A particle in a convex heptagon

The vertices are A(0, 0), B(3, 0), C(5, 1), D(5, 2), E(4, 3), F(1, 3) and G(0, 2). Bound the lowest eigenvalue λ of the continuum −∇² with hard walls.

Bounds are rounded outwards (lower ones down, upper ones up), and mean energies are rounded up. Gaps and errors come from the printed bounds.

Each side has a linear function d that vanishes on it, and a point's distance from it is d/|∇d|.

side | function | length | value at (2, 3/2) | length/distance
AB | d₁ = y | 3 | 3/2 | 2
BC | d₂ = 2y + 3 − x | √5 | 4 | 5/4
CD | d₃ = 5 − x | 1 | 3 | 1/3
DE | d₄ = 7 − x − y | √2 | 7/2 | 4/7
EF | d₅ = 3 − y | 3 | 3/2 | 2
FG | d₆ = x + 2 − y | √2 | 5/2 | 4/5
GA | d₇ = x | 2 | 2 | 1

The area is S = 13, the perimeter P = 14.0645, and the last column adds up to Q = 7.9548. As d₁ + d₅ = 3, the inradius is R ≤ 3/(1 + 1) ≤ 1.500. With j = 2.4048255… the first zero of J₀, the classical inequalities for convex regions give:

name | inequality | bound
Hersch | λ ≥ (π/2R)² | 1.096
Makai | λ ≥ (πP/4S)² | 0.7220
Faber–Krahn | λ ≥ πj²/S | 1.397
Pólya–Szegő | λ ≤ j²Q/2S | 1.770
Pólya | λ ≤ (πP/2S)² | 2.889

Next, |∇ψ|² = (∂yψ)² + (∂xψ)². The longest chords in these directions are 3×(0, 1) (between F and (1, 0)) and 5×(1, 0) (between G and D). On a chord t×v, the squared derivative along v costs at least π²/t², so λ ≥ π²(1/9 + 1/25) ≥ 1.491.

Barta's bound is the infimum of −∇²φ/φ for a positive φ. With φ = d₁^0.9 d₂^0.1 d₃^0.9 d₅ d₇ that ratio is

0.09/d₁² + 0.45/d₂² + 0.09/d₃² − 0.36/(d₁d₂) + 1.8/(d₁d₅) − 0.18/(d₂d₃) + 0.4/(d₂d₅) + 0.2/(d₂d₇) + 1.8/(d₃d₇).

Exact Bernstein coefficients on 7 triangles show it to be at least 1.18. At (2.4, 1.5), where d = (1.5, 3.6, 2.6, 3.1, 1.5, 2.9, 2.4), it is 1.188. This bound is below Faber–Krahn's.

Crouzeix–Raviart elements prove λ₂ ≥ 3.04, so Temple's bound is mean − variance/(3.04 − mean). The trial states are d₁d₂d₃d₄d₅d₆d₇ times a polynomial. The mean energy and variance below belong to the polynomial that is best for Temple, and Rayleigh's upper bound has its own.

degree | terms | mean | variance | Temple | Rayleigh | gap/Rayleigh | time
0 | 1 | 1.763 | 1.5403 | 0.556 | 1.763 | 68% | 8 ms
1 | 3 | 1.736 | 1.447 | 0.626 | 1.717 | 64% | 10 ms
2 | 6 | 1.702 | 1.134 | 0.854 | 1.656 | 48% | 8 ms
4 | 15 | 1.7014 | 0.8452 | 1.069 | 1.636 | 35% | 20 ms
6 | 28 | 1.700 | 0.671 | 1.199 | 1.630 | 26% | 30 ms
8 | 45 | 1.698 | 0.557 | 1.282 | 1.6277 | 21% | 60 ms

Lehmann–Goerisch with 801 quintic finite-element functions gives 1.625980 ≤ λ ≤ 1.625984. Measured from the latter, Temple's error at degree 8 is about 200 times Rayleigh's. At B, with 153.4°, ψ grows as r^1.17, but these polynomials as r².